Casimir bounds for Cr₇Ni₃ as a 10-site fragment of the face-centred cubic lattice

Sites 1, 3, 4, 5, 7, 8, 9 are Cr³⁺ (s = 3/2); sites 2, 6, 10 are Ni²⁺ (s = 1). H = Σ J Sᵢ·Sⱼ over 12 bonds (model values, cm⁻¹):
J = 20 on 4–6, 7–10
J = 16 on 1–2, 2–5, 6–9, 9–10
J = 6 on 1–4, 1–5, 3–4, 5–7, 7–8
J = −4 on 6–10
Bound E₀, the lowest of its 442,368 energies, by splitting H into solvable pieces.

Bounds are rounded outwards (lower ones down, upper ones up). Gaps, the slack and its shares come from the printed numbers.

If H is a sum of pieces, E₀ is at least the sum of their lowest eigenvalues. S(A) sums the spins on the sites A, so S(A)² = Σ s(s+1) + 2Σ Sᵢ·Sⱼ. Two such spins of sizes a and b, coupled to c (written a ⊗ b → c), have S(A)·S(B) = [c(c+1) − a(a+1) − b(b+1)]/2. Images are under (1 5)(3 8)(4 7)(6 10).

Minimizing each bond, E₀ ≥ −4×16×1×(3/2 + 1) − 5×6×(3/2)×(3/2 + 1) − 2×20×1×(3/2 + 1) − 4×1×1 = −376.5. That would need S₁·S(2,4,5) = −2.5 − 2×3.75 = −10, below its minimum −7.5.

A star is a site with some of its neighbours. A linear program shares the couplings among stars:
  6 S₄·S(1,3,6) ≥ −6×(3/2)×(4 + 1) = −45; likewise S₇·S(5,8,10)
  3 S₁·S(2,5) ≥ −3×(3/2)×(5/2 + 1) = −15.75; likewise S₅·S(1,2)
  13 S₂·S(1,5) ≥ −13×1×(3 + 1) = −52
  14 S₆·S(4,9) ≥ −14×1×(3 + 1) = −56; likewise S₁₀·S(7,9)
  2 S₉·S(6,10) ≥ −2×(3/2)×(2 + 1) = −9
  −4 S₆·S₁₀ ≥ −4×1×1 = −4
Pairs in several pieces get their full J: 13 + 3 = 16 on 1–2; 2×3 = 6 on 1–5; 14 + 6 = 20 on 4–6; 14 + 2 = 16 on 6–9 (and pairs equivalent by symmetry). So E₀ ≥ −2×45 − 2×15.75 − 52 − 2×56 − 9 − 4 = −298.5. No weights do better: ⟨Sᵢ·Sⱼ⟩ = −2 on 1–2, 2–5; −2.25 on 1–4, 5–7, 6–9, 9–10; −3.25 on 1–5; −3.5 on 3–4, 7–8; −1.75 on 4–6, 7–10; 1 on 6–10 obeys all such inequalities at this energy. But it makes S(1,2,5)² = 9.5 + 2×(−2×2 − 3.25) = −5, below its minimum 0.

Adding triangles:
  6 S₄·S(1,3,6) ≥ −6×(3/2)×(4 + 1) = −45; likewise S₇·S(5,8,10)
  3 S(1,2,5)² ≥ 0
  10 S₂·S(1,5) ≥ −10×1×(3 + 1) = −40
  14 S₆·S(4,9) ≥ −14×1×(3 + 1) = −56; likewise S₁₀·S(7,9)
  2 S₉·S(6,10) ≥ −2×(3/2)×(2 + 1) = −9
  −4 S₆·S₁₀ ≥ −4×1×1 = −4
Pairs in several pieces get their full J: 10 + 6 = 16 on 1–2; 14 + 6 = 20 on 4–6; 14 + 2 = 16 on 6–9 (and pairs equivalent by symmetry). Subtract the squares' s(s+1) terms, 6×3.75 + 3×2 = 28.5. So E₀ ≥ −2×45 − 40 − 2×56 − 9 − 4 − 28.5 = −283.5.

S(A)², S(B)² and S(A)·S(B) commute, so mixed pieces are solvable too, bonded or not:
  6 S₄·S(1,3,6) ≥ −6×(3/2)×(4 + 1) = −45; likewise S₇·S(5,8,10)
  16 S₂·S(1,5) + 3 S(1,5)² is least at 1 ⊗ 2 → 1: 16×(−3) + 3×6 = −30
  14 S₆·S(4,9) ≥ −14×1×(3 + 1) = −56; likewise S₁₀·S(7,9)
  S(6,9,10)² ≥ (1/2)×(3/2) = 0.75
  −6 S₆·S₁₀ ≥ −6×1×1 = −6
Pairs in several pieces get their full J: 14 + 6 = 20 on 4–6; 14 + 2 = 16 on 6–9; 2 − 6 = −4 on 6–10 (and pairs equivalent by symmetry). Subtract the squares' s(s+1) terms, 7×3.75 + 2×2 = 30.25. So E₀ ≥ −2×45 − 30 − 2×56 + 0.75 − 6 − 30.25 = −267.5.

Any state's mean energy bounds E₀ from above. A collinear state with 2, 4, 7, 9 down frustrates 1–5 and gives −2×30 − 4×24 − 4×13.5 − 4 + 13.5 = −200.5. In a coupled state Sᵢ acts as gᵢS(A) (projection theorem), with g = 1 at first. Joining A to B adds the energy K times the product S(A)·S(B), where K = Σ J gᵢgⱼ over the bonds between them:
  Align S(1,5) to 3: g = 1/2, inner bonds 6×2.25 = 13.5.
  Align S(3,6) to 5/2: g = 2/5 for s = 1 and 3/5 for s = 3/2.
  Align S(7,9) to 3: g = 1/2.
  S(1,5) with S₂, 3 ⊗ 1 → 2: product (6 − 12 − 2)/2 = −4, K = 2×16×(1/2) = 16, energy −64; g scales by (12 − 4)/6 = 4/3 and −1/3.
  S(1,2,5) with S(3,6), 2 ⊗ 5/2 → 9/2: product (24.75 − 6 − 8.75)/2 = 5, K = 0, energy 0; g scales by (6 + 5)/24.75 = 4/9 and 5/9.
  S(7,9) with S₁₀, 3 ⊗ 1 → 2: product (6 − 12 − 2)/2 = −4, K = 20×(1/2) + 16×(1/2) = 18, energy −72; g scales by (12 − 4)/6 = 4/3 and −1/3.
  S(1,2,3,5,6) with S₄, 9/2 ⊗ 3/2 → 3: product (12 − 24.75 − 3.75)/2 = −8.25, K = 6×(8/27) + 6×(1/3) + 20×(2/9) = 74/9, energy −407/6; g scales by (24.75 − 8.25)/12 = 11/8 and −3/8.
  S(1…6) with S₈, 3 ⊗ 3/2 → 9/2: product (24.75 − 12 − 3.75)/2 = 4.5, K = 0, energy 0; g scales by (12 + 4.5)/24.75 = 2/3 and 1/3.
  S(1…6,8) with S(7,9,10), 9/2 ⊗ 2 → 5/2: product (8.75 − 24.75 − 6)/2 = −11, K = 6×(22/81)×(2/3) + 16×(11/54)×(2/3) − 4×(−1/3)×(11/54) + 6×(1/3)×(2/3) = 394/81, energy −4334/81.
So E₀ ≤ 13.5 − 64 − 72 − 407/6 − 4334/81 = −19751/81, with S = 5/2.

method | certified E₀ | relative gap to −255.86
12 bonds | ≥ −376.50 | 47%
+ 26 stars | ≥ −298.50 | 17%
+ 2 triangles | ≥ −283.50 | 11%
7 pieces as above | ≥ −267.50 | 4.5%
best mixed pieces found (0.9 s) | ≥ −265.51 | 3.8%
SDP, ⟨O†O⟩ ≥ 0 for O linear in the spins (25 moments, <0.1 s) | ≥ −360.32 | 41%
SDP, O quadratic (560 moments, 0.3 s) | ≥ −257.43 | 0.61%
collinear | ≤ −200.50 | 22%
coupled | ≤ −243.83 | 4.7%
matrix-product state (80 multiplets kept, S = 5/2, 0.9 s) | ≤ −255.86 | 0

Uncertified ⟨Sᵢ·Sⱼ⟩, averaged over images, in the matrix-product state (coupled state in brackets): −1.95 (−2.00) on 1–2, −2.56 (−2.22) on 1–4, 2.04 (2.25) on 1–5, −2.69 (−2.60) on 3–4, −1.94 (−1.92) on 4–6, −1.93 (−1.75) on 6–9, 0.83 (0.75) on 6–10. The last split's slack, −255.86 + 267.5 = 11.64, divides among its pieces by how far their means in that state (from unrounded correlations) exceed their minima:
piece | mean | minimum | share with images
14 S₆·S(4,9) | −54.12 | −56 | 32%
6 S₄·S(1,3,6) | −43.14 | −45 | 32%
16 S₂·S(1,5) + 3 S(1,5)² | −27.8 | −30 | 19%
−6 S₆·S₁₀ | −5.0 | −6 | 9%
S(6,9,10)² | 1.71 | 0.75 | 8%